Raising a lower bound a few operators at a time: 4 electrons in 4 orbitals of 1,3,5-triazine

1,3,5-triazine (C₃H₃N₃, SMILES c1ncncn1, with its heavy atoms numbered from the left). Bond lengths in Å: C1–N2, N2–C3, C3–N4, N4–C5, C5–N6 1.32. We keep 4 electrons in 4 delocalized RHF/6-31G orbitals, named by their main parts, and freeze the other 38. Filled in the mean field: 1 = π(C1–N2–C3) + π(C3–N4–C5), 2 = π(C1–N2–C3) − π(C3–N4–C5). Empty: 3 = π*(N2–C3–N4) − π*(N4–C5–N6), 4 = π*(N2–C3–N4) + π*(N4–C5–N6).

Let a_p and b_p remove an up and a down electron from orbital p, and E_pq = a_p†a_q + b_p†b_q. Then H = Σ h_pq E_pq + ½ Σ (pq|rs) (E_pq E_rs − δ_qr E_ps) is defined by these rounded integrals, with h_pq = h_qp and (pq|rs) = (qp|rs) = (rs|pq). Any others are set to zero. That can drop small repulsion integrals, apart from their mean field, which we add to h. With that and the rounding, this H is only a model of the active space. Energies are in millihartree.
h11 = −1551, h22 = −1386, h33 = −1048, h44 = −1008, h13 = 34, h14 = −25, h23 = −56, h24 = 56, h34 = −114
(11|11) = 399, (11|22) = 339, (11|33) = 335, (11|44) = 373, (22|22) = 354, (22|33) = 316, (22|44) = 347, (33|33) = 373, (33|44) = 348, (44|44) = 449
(12|12) = 101, (13|13) = 61, (14|14) = 68, (23|23) = 60, (24|24) = 70, (34|34) = 99
(11|13) = −29, (11|14) = 3, (11|23) = 35, (11|24) = −35, (11|34) = 69, (22|13) = 25, (22|14) = 38, (22|23) = 15, (22|24) = −15, (22|34) = 3, (33|12) = 8, (33|13) = −3, (33|14) = −24, (33|23) = −3, (33|24) = 23, (44|12) = −80, (44|13) = −30, (44|14) = 31, (44|23) = −30, (44|24) = −59
(12|13) = 29, (12|14) = −29, (12|23) = 56, (12|24) = 54, (12|34) = 36, (13|14) = 31, (13|23) = 9, (13|24) = 27, (13|34) = −39, (14|23) = 4, (14|24) = −40, (14|34) = −21, (23|34) = 56, (24|34) = −21

E₀ is the lowest energy of this finite-basis H for N↑ = 2 up and N↓ = 2 down electrons. Write u_p = a_p†a_p and d_p = b_p†b_p for the occupations. ⟨H⟩ is linear in the moments, the expectation values of normal-ordered products, which make up the reduced density matrices (RDMs). As H is real, we can take the state to be real, so that a product and its adjoint have the same moment. We also average every state over exchanging up and down, so that ⟨d1⟩ = ⟨u1⟩ and so on. Minimizing ⟨H⟩ over all values of the moments that meet a chosen set of necessary conditions is a semidefinite program, and gives a lower bound (the variational 2-RDM method, or bootstrap).

The N-representability conditions that we impose are:
- Sum rules: ⟨(N↑ − 2)X⟩ = ⟨(N↓ − 2)X⟩ = 0, where X is 1, a_p†a_q or b_p†b_q.
- Box bounds: a product of occupations has a moment between 0 and 1, and any other moment is within ±0.5.
- ⟨A†A⟩ ≥ 0 for each single operator A that is a product of one or two creators or annihilators.
- The square O†O has ⟨O†O⟩ ≥ 0 for every real combination O of the operators in a chosen basis, so that their moment matrix ⟨A†B⟩ is positive semidefinite. It has a block for each way of changing N↑ and N↓, up to exchanging them: a†a (with b†b and 1), a†b, aa, ba, a†a†, a†b†, a and a†. Complete blocks give the P (pair), Q (hole pair) and G (particle–hole) conditions.

This H is small enough to diagonalize, so we do that first. To make a trial state, we take the main kets of the exact lowest state, and optimize and round their amplitudes. This trial state, which we don't normalize, gives an upper bound. In its kets, pq creates the singlet pair a_p†b_q† + a_q†b_p†, and pp creates a_p†b_p†.
ψ = 200|11 22⟩ − 13|11 33⟩ − 13|11 44⟩ − 12|22 33⟩ − 12|22 44⟩ − 9|12 44⟩ − 8|22 34⟩ − 5|11 23⟩ + 5|12 33⟩ − 5|13 24⟩ + 3|33 44⟩ + 2|11 34⟩ + 2|23 44⟩ + |12 34⟩
Its energy is U ≈ −3992.747, and its correlation energy, counted from its first ket, is 26. The orbitals hold 1.97, 1.97, 0.03 and 0.03 electrons. By the gap we mean U minus the lower bound, and by a gain or loss a rise or fall of the lower bound. We also solve with complete blocks beforehand, and use that bound and E₀ to judge our progress and decide when to stop.

We start with these operators in the basis:
Complete blocks: a†a, ba, a†a†, a†b†
The bound is then −3999.61.

At each step we look for single operators or small groups that would rule out the current minimizer, and shortlist them, mainly by cheap estimates that use ψ. We try each candidate by solving again, and keep the one that raises the bound most per operator. Those that we show or work through are picked afterwards: the winner, and a sample that favours large gains and violations. Choices are made before rounding, and ties or very near ties are broken arbitrarily. Gains, losses and computed bounds follow from the rounded gaps, so a very small gain or loss shows as zero. Moments, matrix entries, weights and other diagnostics are each rounded from unrounded values, so they can disagree in the last digits, or show as zero when small. Numbers are computed in floating point unless they are called proved. Proved bounds are rounded outwards, and the windows between them come from the printed numbers, as do percentages. By the minimizer we mean the optimal moments, taken near their analytic centre if they aren't unique.

The dual solution is a certificate: it writes ⟨H⟩ as the bound plus nonnegative terms, such as weighted squares. A term's slack is its value in ψ, so the slacks add up to the gap and show where the bound, or ψ, falls short. In a tight certificate, an operator's square can therefore have a large weight only if the operator nearly annihilates ψ. A certificate's split into squares isn't unique, so squares that we quote in different places can come from different splits. In tables, O combines the new operators, and perhaps some already in the basis, so that its square has a negative average at the minimizer.

Step 1. The gap is 6.86. We try 4 candidates.
Slack in each block or other part of the certificate, leaving out any that rounds to zero: a†a 2.5, ba 2.7, a†a† 0.2, a†b† 1.5.
Terms with most slack, taking at most one from each block: the square of b4a2 − b2a4 − 0.92 b3a1 + 0.92 b1a3 + … with weight 29 has 1.1; the square of a1†a4 + b1†b4 − 0.97 a2†a3 − 0.99 + … with weight 50 has 0.7.
The off-diagonal moments that lower the minimizer's energy most, relative to ψ, are ⟨a1†b2†b4a3⟩ = −0.09 (−0.03 in ψ; coefficient 108 in ⟨H⟩, counting every term with this moment), ⟨a2†b2†b3a3⟩ = −0.10 (−0.06 in ψ; coefficient 120 in ⟨H⟩) and ⟨a1†b2†b4a4⟩ = 0.067 (0.044 in ψ; coefficient −160 in ⟨H⟩).
add | O | ⟨O†O⟩ | in ψ | gain
a1†b3, a2†b3, a3†b2, a4†b1 | a2†b3 + 0.6 a1†b3 − 0.1 a3†b2 − 0.1 a4†b1 | −0.0085 | 0.0063 | 0.95
a1†b4, a2†b3, a3†b2 | a2†b3 + 0.8 a1†b4 − 0.18 a3†b2 | −0.0011 | 0.019 | 0.01
a1†b4, a2†b3, a3†b2, a4†b1 | a2†b3 + 0.8 a1†b4 − 0.2 a3†b2 − 0.1 a4†b1 | −0.020 | 0.018 | 1.19
a2†b3, a3†b2, a4†b1 | a2†b3 − 0.1 a3†b2 − 0.1 a4†b1 | −0.0011 | 0.0069 | 0.04
We keep a1†b4, a2†b3, a3†b2 and a4†b1. To see why a2†b3 and a3†b2 go together, note that a2†b3|11 33⟩ = −a3†b2|11 22⟩. These kets have amplitudes −13 and 200 in ψ, so they cancel in a2†b3 − 0.065 a3†b2. Its square averages to 0.0017 in ψ, against 0.0059 for a2†b3 alone. The new certificate has a3†b2 in the square of a2†b3 + 0.66 a1†b4 − 0.12 a3†b2 − 0.1 a4†b1, with weight 145, and its cross terms with a3†b2 supply 36 of the coefficient 120 of ⟨a2†b2†b3a3⟩ in ⟨H⟩.

Step 2. The gap is 5.67. We try 18 candidates, and show 8.
add | O | ⟨O†O⟩ | in ψ | gain
a1†b3, a3†b1 | a2†b3 + 0.9 a1†b3 + 0.9 a1†b4 − 0.2 a3†b1 − 0.2 a3†b2 − 0.2 a4†b1 | −0.031 | 0.023 | 2.21
a1†b3, a3†b1, a4†b2 | a1†b4 + 0.9 a2†b3 + 0.7 a1†b3 − 0.2 a3†b2 − 0.1 a3†b1 + 0.1 a4†b2 | −0.016 | 0.024 | 2.49
a2†b4 | a2†b3 − 0.7 a2†b4 + 0.6 a1†b4 − 0.15 a3†b2 − 0.14 a4†b1 | −0.0064 | 0.014 | 0.51
a2†b4, a3†b1, a4†b2 | a1†b4 + 0.9 a2†b3 − 0.7 a2†b4 − 0.2 a3†b2 − 0.13 a3†b1 + 0.1 a4†b2 | −0.016 | 0.030 | 2.49
a2†b4, a4†b2 | a2†b3 + 0.9 a1†b4 − 0.9 a2†b4 − 0.2 a3†b2 − 0.2 a4†b1 + 0.2 a4†b2 | −0.029 | 0.027 | 2.15
a3†b1 | a2†b3 + 0.9 a1†b4 − 0.1 a3†b1 − 0.1 a3†b2 − 0.1 a4†b1 | −0.0084 | 0.0045 | 1.02
a3†b1, a4†b2 | a1†b4 + a2†b3 − 0.1 a3†b1 − 0.1 a3†b2 − 0.1 a4†b1 + 0.1 a4†b2 | −0.019 | 0.0037 | 1.83
a4†b2 | a2†b3 + 0.9 a1†b4 − 0.1 a3†b2 − 0.1 a4†b1 + 0.1 a4†b2 | −0.0074 | 0.0066 | 0.90
We keep a1†b3 and a3†b1. Note that a1†b3|22 33⟩ = −a3†b1|11 22⟩. These kets have amplitudes −12 and 200 in ψ, so they cancel in a1†b3 − 0.06 a3†b1. Its square averages to 0.0024 in ψ, against 0.0060 for a1†b3 alone. The new certificate has a3†b1 in the square of a1†b3 + 0.9 a2†b3 + 0.7 a1†b4 − 0.12 a3†b1 + …, with weight 181, and its cross terms with a3†b1 supply 43 of the coefficient 122 of ⟨a1†b1†b3a3⟩ in ⟨H⟩.

Step 3. The gap is 3.46. We try 12 candidates, and show 2.
Off the diagonal, the energy is lowered most by ⟨a1†b1†b3a3⟩ = −0.072 (−0.059 in ψ; coefficient 122 in ⟨H⟩), ⟨a1†b2†b4a3⟩ = −0.043 (−0.030 in ψ; coefficient 108 in ⟨H⟩) and ⟨d2a1†a4⟩ = −0.010 (−0.001 in ψ; coefficient 152 in ⟨H⟩).
The minimizer has ⟨a1†b4†b2a4⟩ = 0.0030 (0.0012 in ψ; coefficient −160 in ⟨H⟩) and ⟨u4d4⟩ = 0.0147 (0.0120 in ψ). For A = a4†b4, B = a1†b2 and C = a2†b1,
⟨A†A⟩ = ⟨u4⟩ − ⟨u4d4⟩ = 0.0027
⟨A†B⟩ = −⟨a1†b4†b2a4⟩ = −0.0030, ⟨B†B⟩ = ⟨u2⟩ − ⟨u1d2⟩ = 0.0083
⟨A†C⟩ = −⟨a1†b4†b2a4⟩ = −0.0030, ⟨B†C⟩ = −⟨a1†b1†b2a2⟩ = −0.0063, ⟨C†C⟩ = ⟨u1⟩ − ⟨u1d2⟩ = 0.0081
So O = A + 0.8B + 0.8C has ⟨O†O⟩ = −0.0045, against 0.0036 in ψ.
Adding a1†b2, a2†b1 and a4†b4 gains 0.24, and separately they gain 0.03, 0.00 and 0.05.
Other candidates:
add | O | ⟨O†O⟩ | in ψ | gain
a4†b2 | (no short one found with round coefficients and a sizeable violation) | – | – | 0.28
We keep a4†b2. The new certificate has a4†b2 in the square of a1†b3 + 0.99 a1†b4 + 0.92 a2†b3 + 0.05 a4†b2 + …, with weight 124.

Step 4. The gap is 3.18. We try 12 candidates, and show 3.
The minimizer has ⟨a1†b4†b2a4⟩ = 0.0026 (0.0012 in ψ; coefficient −160 in ⟨H⟩) and ⟨u4d4⟩ = 0.0143 (0.0120 in ψ). For A = a4†b4, B = a1†b2 and C = a2†b1,
⟨A†A⟩ = ⟨u4⟩ − ⟨u4d4⟩ = 0.0027
⟨A†B⟩ = −⟨a1†b4†b2a4⟩ = −0.0026, ⟨B†B⟩ = ⟨u2⟩ − ⟨u1d2⟩ = 0.0091
⟨A†C⟩ = −⟨a1†b4†b2a4⟩ = −0.0026, ⟨B†C⟩ = −⟨a1†b1†b2a2⟩ = −0.0068, ⟨C†C⟩ = ⟨u1⟩ − ⟨u1d2⟩ = 0.0082
So O = A + 0.8B + 0.8C has ⟨O†O⟩ = −0.0033, against 0.0036 in ψ.
Adding a1†b2, a2†b1 and a4†b4 gains 0.19, and separately they gain 0.01, 0.00 and 0.06.
Other candidates:
add | O | ⟨O†O⟩ | in ψ | gain
a1†b2, a2†b1, a3†b3 | a3†b3 − 0.8 a1†b2 − 0.8 a2†b1 + 0.3 a1†b4 | −0.0033 | 0.0038 | 0.14
a2†b4 | (no short one found with round coefficients and a sizeable violation) | – | – | 0.13
We keep a2†b4. Since a2†b4 puts an electron into the nearly full orbital 2, it nearly annihilates ψ, and its square averages to only 0.0065 there. The new certificate has a2†b4 in the square of a1†b4 + 0.9 a2†b3 − 0.69 a2†b4 + 0.67 a1†b3 + …, with weight 90, and its cross terms with a2†b4 supply −112 of the coefficient −456 of ⟨a3†a4⟩ in ⟨H⟩.

Step 5. The gap is 3.05. We try 12 candidates, and show 8.
(a) The minimizer has ⟨a1†b3†b2a3⟩ = −0.0023 (−0.0012 in ψ; coefficient 36 in ⟨H⟩) and ⟨u3d3⟩ = 0.013 (0.009 in ψ). For A = a3†b3, B = a1†b2 and C = a2†b1,
⟨A†A⟩ = ⟨u3⟩ − ⟨u3d3⟩ = 0.0035
⟨A†B⟩ = −⟨a1†b3†b2a3⟩ = 0.0023, ⟨B†B⟩ = ⟨u2⟩ − ⟨u1d2⟩ = 0.0095
⟨A†C⟩ = −⟨a1†b3†b2a3⟩ = 0.0023, ⟨B†C⟩ = −⟨a1†b1†b2a2⟩ = −0.0069, ⟨C†C⟩ = ⟨u1⟩ − ⟨u1d2⟩ = 0.0083
So O = A − 0.9B − 0.9C has ⟨O†O⟩ = −0.0015, against 0.0050 in ψ.
Adding a1†b2, a2†b1 and a3†b3 gains 0.13, and separately they gain 0.00, 0.00 and 0.05.
(b) The minimizer has ⟨u3d4⟩ = 0.007 (0.003 in ψ) and ⟨a2†b3†b2a4⟩ = 0.0029 (0.0017 in ψ; coefficient 0 in ⟨H⟩). For A = a2†b2, B = a4†b3, C = a3†b3 and D = a3†b4,
⟨A†A⟩ = ⟨u2⟩ − ⟨u2d2⟩ = 0.0037
⟨A†B⟩ = −⟨a2†b3†b2a4⟩ = −0.0029, ⟨B†B⟩ = ⟨u3⟩ − ⟨u3d4⟩ = 0.0092
⟨A†C⟩ = −⟨a2†b3†b2a3⟩ = −0.0003, ⟨B†C⟩ = −⟨d3a3†a4⟩ = −0.0030, ⟨C†C⟩ = ⟨u3⟩ − ⟨u3d3⟩ = 0.0035
⟨A†D⟩ = −⟨a2†b3†b2a4⟩ = −0.0029, ⟨B†D⟩ = −⟨a3†b3†b4a4⟩ = −0.0059, ⟨C†D⟩ = ⟨a3†a4⟩ − ⟨d3a3†a4⟩ = −0.0017, ⟨D†D⟩ = ⟨u4⟩ − ⟨u3d4⟩ = 0.0101
So O = A + B + 0.9C + 0.9D has ⟨O†O⟩ = −0.0064, against 0.0065 in ψ.
Adding a2†b2, a3†b3, a3†b4 and a4†b3 gains 0.26.
Gains from other candidates: a1†b2 and a3†b3 → 0.06; a2†b2 and a3†b4 → 0.05; a2†b2, a3†b4 and a4†b3 → 0.15; a3†b3 → 0.05; a3†b3 and a4†b3 → 0.06; a4†b4 → 0.04.
We keep a2†b2, a3†b3, a3†b4 and a4†b3. Since a3†b4 takes an electron from the nearly empty orbital 4, it nearly annihilates ψ, and its square averages to only 0.012 there. The new certificate has a3†b4 in the square of a3†b3 + 0.82 a4†b3 + 0.69 a3†b4 + 0.64 a2†b2 + …, with weight 49.

Step 6. The gap is 2.787. We try 7 candidates, and show 6.
Terms with most slack: the square of a2†a4 + b2†b4 + 0.85 a2†a3 + 1.24 + … with weight 41 has 0.37; the square of b4a1 + b1a4 − 0.61 b4a3 − 0.61 b3a4 + … with weight 64 has 0.37.
(a) The minimizer has ⟨a2†b4†b2a4⟩ = 0.0037 (0.0015 in ψ; coefficient 140 in ⟨H⟩) and ⟨u4d4⟩ = 0.0146 (0.0120 in ψ). For A = a4†b4, B = a2†b2 and C = a3†b2,
⟨A†A⟩ = ⟨u4⟩ − ⟨u4d4⟩ = 0.0023
⟨A†B⟩ = −⟨a2†b4†b2a4⟩ = −0.0037, ⟨B†B⟩ = ⟨u2⟩ − ⟨u2d2⟩ = 0.0040
⟨A†C⟩ = −⟨a2†b4†b3a4⟩ = −0.001, ⟨B†C⟩ = −⟨d2a2†a3⟩ = 0.028, ⟨C†C⟩ = ⟨u2⟩ − ⟨u2d3⟩ = 0.98
So O = A + 0.9B − 0.02C has ⟨O†O⟩ = −0.0017, against 0.0039 in ψ.
Adding a4†b4 gains 0.084.
(b) The minimizer has ⟨d2a1†a2⟩ = −0.0014 (−0.0002 in ψ; coefficient 0 in ⟨H⟩) and ⟨u3d3⟩ = 0.013 (0.009 in ψ). For A = a2†b1, B = a1†b2, C = a3†b3 and D = a2†b2,
⟨A†A⟩ = ⟨u1⟩ − ⟨u1d2⟩ = 0.0082
⟨A†B⟩ = −⟨a1†b1†b2a2⟩ = −0.00709, ⟨B†B⟩ = ⟨u2⟩ − ⟨u1d2⟩ = 0.0096
⟨A†C⟩ = −⟨a1†b3†b2a3⟩ = 0.0019, ⟨B†C⟩ = −⟨a1†b3†b2a3⟩ = 0.0019, ⟨C†C⟩ = ⟨u3⟩ − ⟨u3d3⟩ = 0.0030
⟨A†D⟩ = ⟨a1†a2⟩ − ⟨d2a1†a2⟩ = 0.0021, ⟨B†D⟩ = −⟨d2a1†a2⟩ = 0.0014, ⟨C†D⟩ = −⟨a2†b3†b2a3⟩ = 0.0008, ⟨D†D⟩ = ⟨u2⟩ − ⟨u2d2⟩ = 0.0040
So O = A + 0.9B − 0.8C − 0.6D has ⟨O†O⟩ = −0.0025, against 0.0041 in ψ.
Adding a1†b2 and a2†b1 gains 0.365, and separately they gain 0.139 and 0.085.
Gains from other candidates: a1†b1 → 0.067; a1†b2 → 0.139; a1†b2, a2†b1 and a4†b4 → 0.462; a2†b1 → 0.085.
We keep a1†b2 and a2†b1. The new certificate has a1†b2 in the square of a3†b3 + 0.65 a4†b3 + 0.62 a2†b2 + 0.53 a3†b4 − 0.48 a1†b2 + …, with weight 93, and its cross terms with a1†b2 supply 48 of the coefficient 108 of ⟨a1†b4†b2a3⟩ in ⟨H⟩.

With 14 operators added, the bound is −3995.169 and the gap is 2.422. We stop here, because little is left to gain in this way.

Gains from completing one block: a†b → 0.226; aa → 0.000.
Completing every block, which gives all of P, Q and G, would leave a gap of 2.196. Adding the T1 and T2 conditions as well, ⟨O†O + OO†⟩ ≥ 0 for every cubic O, would leave 0.261.

To see which of the first 5 choices still matter, we take each out of the final basis in turn:
operators | gain when added | loss if removed now
a1†b4, a2†b3, a3†b2, a4†b1 | 1.19 | 4.34
a1†b3, a3†b1 | 2.21 | 0.384
a4†b2 | 0.28 | 0.322
a2†b4 | 0.13 | 0.098
a2†b2, a3†b3, a3†b4, a4†b3 | 0.26 | 0.63

Call an orbital full if it holds over 1.5 electrons in ψ, empty if under 0.5, and otherwise half-full. This is what the bound loses when a whole class of operators is taken out of the basis, leaving aside the constant and any linear operators:
takes electrons from | puts them into | operators | loss
full | full | 11 | 2.58
empty | full | 12 | 19.01
full | empty | 12 | 17.54
empty | empty | 11 | 2.54
full, full | – | 4 | 2.66
empty, full | – | 8 | 0.72
empty, empty | – | 4 | 2.70
– | full, full | 5 | 1.90
– | empty, full | 12 | 1.38
– | empty, empty | 5 | 1.87

A cheaper search takes the candidate with the highest score per operator at each step, without trying the others. Let −v be the lowest eigenvalue that the candidate's block would have at the minimizer, and s the average in ψ of that eigenvector's square. From the same start, each score picks up to 14 operators, and stops sooner if it finds no candidate that fits. These are its picks, and the gap after each:
By the violation v: a1†b4, a2†b3, a3†b2 and a4†b1 → 5.67; a1†b3, a2†b4, a3†b1 and a4†b2 → 3.05; a1†b2, a2†b1 and a3†b3 → 2.920; a4†b4 → 2.771; a1†b1 and a2†b2 → 2.493.
By the relative violation v/(v + s): a1†b4, a2†b3, a3†b2 and a4†b1 → 5.67; a3†b1 → 4.65; a1†b3 → 3.46; a4†b2 → 3.18; a2†b4 → 3.05; a3†b3 → 3.00; a4†b4 → 2.987; a1†b2 and a2†b1 → 2.771; a1†b1 and a2†b2 → 2.493.
By their product v²/(v + s): a1†b4, a2†b3, a3†b2 and a4†b1 → 5.67; a1†b3, a2†b4, a3†b1 and a4†b2 → 3.05; a1†b2, a2†b1 and a3†b3 → 2.920; a2†b2, a3†b4 and a4†b3 → 2.422.
The search above left 2.422 after 14 operators.

The sum-of-squares certificate for the conditions that we chose, rounded to rational numbers and verified in exact arithmetic, proves E₀ ≥ −3995.170. These are some of its main squares:
weight | operator | slack
208 | b3a3 + 0.75 b4a4 + 0.23 b4a2 + 0.23 b2a4 + … | 0.09
158 | a1†b1† + 0.81 a2†b2† + 0.22 a2†b3† + 0.22 a3†b2† + … | 0.06
98 | b2†b4 − 0.66 u4 + 0.43 a2†a3 + 0.71 + … | 0.18
96 | a2†a4 − 0.65 d4 + 0.4 b2†b3 + 0.63 + … | 0.16
88 | a1†b4 + 0.74 a2†b3 + 0.58 a1†b3 − 0.54 a2†b4 + … | 0.07
85 | b4a4 − 0.67 b4a3 − 0.67 b3a4 + 0.55 b4a1 + … | 0.25

With the trial state, we have proved −3995.170 ≤ E₀ ≤ −3992.747, a window of 2.423, or 9.3% of ψ's correlation energy. Our earlier diagonalization gave E₀ ≈ −3993.009, so the lower bound is off by 2.161 and the upper by 0.262.